Freezing one spin at a time: a lower bound for a nine-site piece of the triangular lattice in the Hubbard model

The sites, with one orbital each, lie on a triangular grid:

 1   2   3   4
   5       6   7
     8   9

The 12 nearest-neighbour bonds are 1–2–3–4, 6–7, 8–9, 1–5, 2–5, 3–6, 4–6, 4–7, 5–8 and 6–9. The Hamiltonian is H = −t Σ hᵢⱼ + U Σ nᵢ↑nᵢ↓, where hᵢⱼ = Σσ (c†ᵢσ cⱼσ + h.c.) hops along a bond. Here t = −1 and U = 1, so energies are in units of |t|.

We bound E₀, the lowest energy of this finite lattice model with six electrons, from below using only 9×9 matrices.

Bounds are rounded outwards (lower ones down, upper ones up), unless marked “about”. Gaps and percentages come from the printed numbers.

The one-electron levels are −2.1204, −1.5872, −1.3004, −1, −0.3511, 0.1800, 1.1840, 2.1368 and 2.8583, so six free electrons close a shell below a gap of 0.3004. Minimizing the one-body part and the interaction separately gives about −10.02. From above, the best determinant found, which breaks spin symmetry with |n↑ − n↓| up to 0.20, gives −8.909 and a Lanczos vector of spin 0 over 7056 determinants gives E₀ ≤ −9.035, a correlation energy of 0.126.

Every multiplet has a state with three electrons of each spin. Write H = H↑ + H↓, where H↑ has the up spins' one-body terms and half of the interaction. The down electrons don't move in H↑ (a Falicov–Kimball model), so its minimum is found by freezing them on three sites, raising those by 0.5, and filling the lowest three levels. H↓ has the same minimum. There are 84 patterns, and all were bounded in interval arithmetic in <0.01 s. These are the lowest eight and the highest two. A bond is cut if just one of its ends holds a frozen electron.

frozen on | equivalent patterns | bonds cut | moving electrons there | energy ≥
{1, 4, 7} | 1 | 5 | 0.41 | −4.7499
{1, 2, 7} | 1 | 5 | 0.42 | −4.7456
{1, 7, 9} | 1 | 6 | 0.46 | −4.7331
{1, 7, 8} | 1 | 6 | 0.50 | −4.7180
{4, 7, 8} | 1 | 5 | 0.48 | −4.6991
{1, 2, 9} | 1 | 5 | 0.49 | −4.6931
{2, 7, 9} | 1 | 7 | 0.52 | −4.6919
{4, 7, 9} | 1 | 5 | 0.51 | −4.6915
{5, 6, 8} | 1 | 7 | 0.56 | −4.3977
{3, 5, 6} | 1 | 8 | not unique | −4.3656

With {1, 4, 7} frozen, the filled levels are −2.087, −1.427 and −1.236, and the next is −0.615. Before rounding, the filled levels add up to the table's first energy, so E₀ ≥ 2×(−4.7499) = −9.4998. That closes 53% of the distance from −10.02 to the upper bound and leaves 369% of the correlation energy.

Nothing yet makes the frozen and the moving electrons share one density, as the two spins do at Sᶻ = 0 in any multiplet. Adding Σ wᵢ(nᵢ↑ − nᵢ↓) to H↑ and subtracting it from H↓ leaves H unchanged, and keeps the halves mirror images. A moving electron now pays wᵢ and a frozen one −wᵢ. The table gives densities per spin and site for the pattern above, each rounded on its own, and tuned values of w, with w₁ = 0.

site | frozen | moving | trial state | w
1 | 1 | 0.13 | 0.22 | 0
2 | 0 | 0.41 | 0.32 | 0.06
3 | 0 | 0.41 | 0.33 | 0.08
4 | 1 | 0.17 | 0.31 | 0.05
5 | 0 | 0.51 | 0.47 | 0.13
6 | 0 | 0.54 | 0.50 | 0.14
7 | 1 | 0.11 | 0.19 | −0.01
8 | 0 | 0.36 | 0.33 | 0.06
9 | 0 | 0.35 | 0.33 | 0.06

lowest patterns now | bonds cut | filled levels' sum ≥ | Σw over the pattern | energy ≥
{5, 6, 9} | 7 | −4.2390 | 0.33 | −4.5690
{1, 2, 9} | 5 | −4.4485 | 0.12 | −4.5685
{1, 2, 3} | 4 | −4.4274 | 0.14 | −4.5674
{5, 6, 8} | 7 | −4.2373 | 0.33 | −4.5673
{2, 3, 9} | 6 | −4.3665 | 0.2 | −4.5665
{3, 4, 9} | 6 | −4.3761 | 0.19 | −4.5661

So E₀ ≥ 2×(−4.5690) = −9.1380, and the gap shrinks by 78%, to 82% of the correlation energy. For other U and electron numbers N the same steps give:

U | N | a lowest pattern at w = 0 | bonds cut | E₀ ≥ | with tuned w | E₀ ≤ (determinant)
−4 | 6 | {4, 5, 6} | 8 | −17.647 | −17.172 | −16.009
0.5 | 6 | {1, 4, 7} | 5 | −9.729 | −9.517 | −9.457
2 | 6 | {1, 4, 7} | 5 | −9.169 | −8.687 | −8.075
4 | 6 | {1, 4, 7} | 5 | −8.794 | −8.212 | −6.977
8 | 6 | {1, 4, 7} | 5 | −8.477 | −7.930 | −6.231
16 | 6 | {1, 4, 7} | 5 | −8.263 | −7.766 | −6.179
1 | 2 | {1} | 2 | −4.241 | −4.130 | −4.089
1 | 4 | {1, 7} | 4 | −7.220 | −7.070 | −6.940
1 | 8 | {3, 7, 8, 9} | 7 | −10.787 | −10.398 | −10.177
1 | 10 | {3, 5, 7, 8, 9} | 8 | −10.376 | −10.088 | −9.879
1 | 12 | {2, 4, 5, 6, 8, 9} | 7 | −8.692 | −8.424 | −8.305